The spin of four strongly repelling electrons on a seven-site cluster with 10 bonds

The seven sites have one orbital each, and the 10 bonds are 1–2–3, 4–5–6, 1–3, 1–5, 1–6, 1–7, 2–4 and 2–5. The Hamiltonian is H = −t Σ hᵢⱼ + U Σ nᵢ↑nᵢ↓, where hᵢⱼ = Σσ (c†ᵢσ cⱼσ + h.c.) hops along a bond. Here t = −1, so energies are in units of |t|.

This finite Hubbard model holds four electrons, and E(S) is its lowest energy with total spin S. Which spin does the ground state have at large U, and from which U on can that be proved?

Each U that suffices for the proof is rounded up, as are bounds marked ≤. Ratios come from the printed numbers.

The one-electron levels are −1.90982, −1.61803, −1.27265, 0, 0.61803, 0.86926 and 3.31321. The fully polarized state fills the lowest four, for an energy of −4.8005 at any U. Let T be the hopping, P project on states with no doubly occupied site, and Q = 1 − P. At U = ∞ only PTP is left.

S | multiplets in P | in Q | lowest of T | lowest of PTP
0 | 70 | 126 | −7.0557 | −4.6191
1 | 105 | 105 | −6.7103 | −4.8174
2 | 35 | 0 | −4.8005 | −4.8005

The triplet wins at U = ∞, and since that state feels no repulsion, its energy E* ≈ −4.8174 is an upper bound at every U. For another spin, let γ be the height of PTP above E*, and κ the depth of T below E*, so that Q(H − E*)Q ≥ U − κ. With B = QTP, the Schur complement shows that this spin lies above E* once U > κ + ‖B(PTP − E*)⁻¹B†‖, and more crudely once U > κ + ‖B‖²/γ. For S = 0 the crude value is about 2.2383 + 20.33/0.1983. Keeping all of QHQ gives the exact U at which the spin passes E*. Each value is rounded up and verified (0.07 s in all), and covers every larger U. S = 2 has no states in Q, and stays above E*.

S | κ | γ | ‖B‖² | U that suffices: crude | with the resolvent | with all of QHQ
0 | 2.2383 | 0.1983 | 20.33 | 105 | 26.8 | 22.3

So the ground state is a triplet for every U ≥ 22.3. The crude test asks for 4.7 times that, and the resolvent for 1.20 times. The triplet's own energy is lower at finite U, and an upper bound found at one U holds for all smaller U. Using it in place of E* extends the proof a step at a time.

from U | E(1) ≤ | first other spin to reach it | proved down to U
22.3 | −4.9834 | 0 | 11.8
11.8 | −5.1289 | 0 | 8.1
8.1 | −5.2614 | 0 | 6.2
6.2 | −5.3794 | 0 | 5.05
5.05 | −5.4825 | 0 | 4.28
4.28 | −5.5717 | 0 | 3.74
3.74 | −5.6473 | 0 | 3.35
3.35 | −5.7100 | 0 | 3.06

Together these prove S = 1 for all U ≥ 3.06, where we stop. Uncertified values of E(S) − E*, for the spins that depend on U, are:

U | S = 0 | S = 1
1 | −1.609 | −1.485
2 | −1.188 | −1.179
5 | −0.567 | −0.670
10 | −0.223 | −0.365
20 | −0.021 | −0.185
50 | 0.109 | −0.074
100 | 0.153 | −0.037

Other electron numbers N < 7 go the same way. Near ties at U = ∞ are left undecided.

N | E* | other S | κ | γ | ‖B‖² | U with the resolvent | with all of QHQ
2 | −3.5278 (S = 1) | 0 | 0.2918 | 0.3972 | 14.48 | 4.96 | 1.15
3 | −4.8005 (S = 3/2) | 1/2 | 0.6372 | 0.4138 | 15.56 | 6.39 | 2.67
5 | −4.3308 (S = 1/2) | 3/2 | 2.3795 | 0.0799 | 16.16 | 59.7 | 55.5
5 | the same | 5/2 | −0.1483 | 0.1483 | 0.00 | 0 | 0
6 | −3.313 (S = 2 or 3, within 0.01) | – | – | – | – | – | –